Saturation field of competing exchange on the bilayer square-kagome lattice, J = (1, 1, 1, −1)

Spins 1/2 sit on the infinite bilayer square-kagome lattice. Its 2D cell has twelve sites (A1 to A4, B1 to B8), and B4(0,1) is B4 shifted by (0,1) cells. Each cell's 30 bonds form four symmetry classes:
class 1, J₁ = 1: A1–B1, A1–B2, A1–B4(0,1), A1–B5(0,1), A2–B3, A2–B6(0,1), A2–B7, A2–B8(0,1), A3–B1, A3–B2(−1,0), A3–B4, A3–B5(−1,0), A4–B3(−1,0), A4–B6, A4–B7, A4–B8(−1,0) (in a layer, making separate nets)
class 2, J₂ = 1: B1–B2, B1–B4, B2–B5, B3–B7, B3–B8, B4–B5, B6–B7, B6–B8 (in a layer, making squares)
class 3, J₃ = 1: A1–A2, A3–A4 (rungs, making dimers)
class 4, J₄ = −1: B1–B7, B2–B3, B4–B6, B5–B8 (rungs, making dimers)
H = Σ J Sᵢ·Sⱼ − h Σ Sᶻᵢ counts each bond once, with ħ = 1. Bound h*, the least h at which the fully polarized state is a ground state.

Bounds are rounded outwards (lower ones down, upper ones up). Gaps come from the printed bounds.

Let p₁, p₂, p₃, p₄ average the singlet projector Π = 1/4 − S·S by class, and n average ν = 1/2 − Sᶻ. A cell's energy exceeds the polarized state's by −16p₁ − 8p₂ − 2p₃ + 4p₄ + 12hn. Since 0 ≤ Πᵢⱼ ≤ νᵢ + νⱼ, and the antiferromagnetic couplings sum to 5 at A1 and 4 at B1, h* ≤ 5.

Give a magnon, or one flipped spin, the amplitudes u = 7, −7, 7, −7, −2, −2, 2, −2, −2, 2, 2, 2 on A1, A2, A3, A4, B1, B2, B3, B4, B5, B6, B7, B8 in every cell. A bond's Π is then (Δu)²/2, and by class Σ(Δu)² is 16 × 9² = 1296, 0, 2 × 14² = 392 and 4 × 4² = 64. So h* ≥ (1296 + 392 − 64)/(2 × 228) = 203/57 > 3.561.

A search for compact bound states of two, three or four magnons found none that beats one magnon.

Spread the coefficients of −16p₁ − 8p₂ − 2p₃ + 4p₄ + 12hn over a cluster to make an operator W, perhaps with added terms whose weights cancel over equivalent places. If W ≥ 0, then summing its symmetry copies shows that no state lies below the polarized one, so h* ≤ h. Here is one of 12 clusters tried with tuned weights, the best trade-off of bound and simplicity in its size range:
I, a square with two of its ten neighbours: B1, B2, B3, B7, A1, A2
The table has the best h at which a search by Newton's method certified each, to 0.001, with the number of free weights in brackets.
cluster | sites | equal weights | tuned weights | added pair terms | added three-site terms | gap relative to 3.561 | seconds
I | 6 | 3.562 | none free | none free | none free | 0.028% | 0.4

At h = 3.57, number the sites of I from 1 to 6 and share out these weights evenly:
Π, class 1, total −16: −16 over 1–5, 2–5, 3–6, 4–6
Π, class 2, total −8: −8 over 1–2, 3–4
Π, class 3, total −2: −2 over 5–6
Π, class 4, total 4: 4 over 1–4, 2–3
ν, A sites, total 14.28: 14.28 over 5, 6
ν, B sites, total 28.56: 28.56 over 1, 2, 3, 4
With 1 to 6 flipped spins, W's lowest levels are 0.017, 2.3, 7.9, 17, 29, 43. Interval Cholesky factorization proves W ≥ 0.016 outside the polarized state, where it vanishes, so h* ≤ 3.57. The table's 3.562 comes from a separate certificate at that h, with equal weights.

The best upper bound is the table's entry for I with equal weights, whose certificate isn't printed. So 3.561 ≤ h* ≤ 3.562. The two sides are only 0.001 apart.